Closed-walk bounds for the Kitaev model on a three-coordinated hexagonal net, K = (1, 1)

Spins 1/2, with their three Pauli matrices Γ, sit on an infinite three-coordinated hexagonal net. Its 3D cell has twelve sites (A1 to A12), and A5(1,0,1) is A5 shifted by (1,0,1) cells. Each cell's 18 bonds form two symmetry classes:
class 1, K₁ = 1: A1–A2, A3–A6, A4–A5, A7–A12, A8–A10, A9–A11 (making dimers)
class 2, K₂ = 1: A1–A5(1,0,1), A1–A6(−1,−1,−1), A2–A3, A2–A4, A3–A7, A4–A10(0,1,−1), A5–A8, A6–A12(0,−1,−1), A7–A9, A8–A11(−1,−2,−1), A9–A10(0,1,2), A11–A12(−1,0,1) (making chains)
A site uses a different Γ for each of its bonds in H = Σ K ΓᵢΓⱼ. Bound the ground-state energy per site, e, without assuming a flux sector.

Bounds are rounded outwards (lower ones down, upper ones up). Gaps come from the printed bounds.

Kitaev's mapping turns H into free Majorana fermions with conserved bond signs uᵢⱼ = −uⱼᵢ = ±1. For the best signs, e = −⟨|ε|⟩/2, averaged over the eigenvalues ε of Mᵢⱼ = iKuᵢⱼ. Row sums show |ε| ≤ 3. The moments μₙ = ⟨εⁿ⟩ count closed walks, and odd loops cancel against their reverses. Let w₁, w₂, w₃, w₄ be the mean product of iu around these loops, from −1 (π flux) to 1:
w₁: A1–A2–A3–A6–A12(0,−1,−1)–A7(0,−1,−1)–A9(0,−1,−1)–A11(0,−1,−1)–A8(1,1,0)–A10(1,1,0)–A4(1,0,1)–A5(1,0,1), two dodecagons a cell
w₂: A1–A2–A3–A7–A9–A10(0,1,2)–A4(0,0,3)–A2(0,0,3)–A1(0,0,3)–A6(−1,−1,2)–A12(−1,−2,1)–A11(0,−2,0)–A8(1,0,1)–A5(1,0,1), six 14-site loops a cell
w₃: A1–A2–A3–A7–A12–A6(0,1,1)–A3(0,1,1)–A2(0,1,1)–A1(0,1,1)–A6(−1,0,0)–A12(−1,−1,−1)–A7(−1,−1,−1)–A3(−1,−1,−1)–A6(−1,−1,−1), six 14-site loops a cell
w₄: A1–A2–A3–A7–A9–A11–A12(−1,0,1)–A7(−1,0,1)–A3(−1,0,1)–A6(−1,0,1)–A12(−1,−1,0)–A11(0,−1,−1)–A8(1,1,0)–A10(1,1,0)–A4(1,0,1)–A5(1,0,1), twelve 16-site loops a cell
With ΣK² = 3 at A1,
  μ₂ = 3
  μ₄ = 15
  μ₆ = 87
  μ₈ = 543
  μ₁₀ = 3543
  μ₁₂ = 23823 + 4w₁
  μ₁₄ = 163719 + 112w₁ + 14w₂ + 14w₃
  μ₁₆ = 1143999 + 1920w₁ + 448w₂ + 448w₃ + 32w₄

Cauchy–Schwarz gives e ≥ −√μ₂/2 ≥ −0.8661. An even polynomial that touches t = |ε| from above at 1 and 5/2 uses more:
  1475 + 2211t² − 272t⁴ + 16t⁶ − 3430t = (t − 1)²(2t − 5)²(59 + 28t + 4t²) ≥ 0.
Averaging gives 3430⟨|ε|⟩ ≤ 5420 for any flux. So e ≥ −271/343 > −0.7901.

For a trial sector, take u = 1 along each bond as listed, but −1 on A9–A11, A3–A7 and A5–A8, repeated in every cell. Then w₁ = −1, w₂ = 1, w₃ = 1 and w₄ = −1, and this sector has μ₄ = 15 and μ₆ = 87. Hölder's inequality gives e ≤ −√(μ₂³/μ₄)/2 ≤ −0.6708, and polynomials under |ε| of degree 8, 12, 16, 20 and 32 give −0.7276, −0.7447, −0.7531, −0.7577 and −0.7626. An uncertified band sum is −0.7655.

Any even polynomial above |ε| on [0, 3] bounds e from below once every loop is given its worst flux. A linear program picks one of each degree, and Sturm's theorem checks it. The last two columns describe the uncertified optimum, and like the gap they use the loop relations.
degree | loop types | e ≥ | with loop relations | relative gap to −0.7626 | touches at t | w₁, w₂, w₃, w₄
2 | 0 | −0.8661 | −0.8661 | 14% | 1.7 | –
4 | 0 | −0.8204 | −0.8204 | 7.6% | 1.4, 3.0 | –
6 | 0 | −0.7899 | −0.7899 | 3.6% | 1.0, 2.4 | –
8 | 0 | −0.7829 | −0.7829 | 2.7% | 0.9, 2.3, 3.0 | –
10 | 0 | −0.7753 | −0.7753 | 1.7% | 0.7, 1.9, 2.6 | –
12 | 1 | −0.7731 | −0.7731 | 1.4% | 0.6, 1.8, 2.6, 3.0 | −1
14 | 3 | −0.7706 | −0.7706 | 1.0% | 0.6, 1.5, 2.3, 2.7 | −1, 1, 1
16 | 4 | −0.7698 | −0.7698 | 0.94% | 0.5, 1.4, 2.2, 2.7, 3.0 | −1, 1, 1, −1
18 | 13 | −0.7690 | −0.7687 | 0.80% | 0.5, 1.3, 1.9, 2.5, 2.8 | −1, 1, 1, −1
20 | 26 | −0.7688 | −0.7683 | 0.75% | 0.4, 1.2, 1.9, 2.4, 2.7, 3.0 | −1, 1, 1, −1
The 176 loop relations at degree 20 are among the linear inequalities that follow when two loops' signs fix that of a third.

The best lower bound is the table's entry for degree 20 with loop relations, from a separate polynomial that isn't printed. So −0.7683 ≤ e ≤ −0.7626. The 0.0057 between the bounds is too wide for this energy argument to fix the sign of w₁, w₂ or w₃. Only w₁, w₂ and w₃ were tested in this way.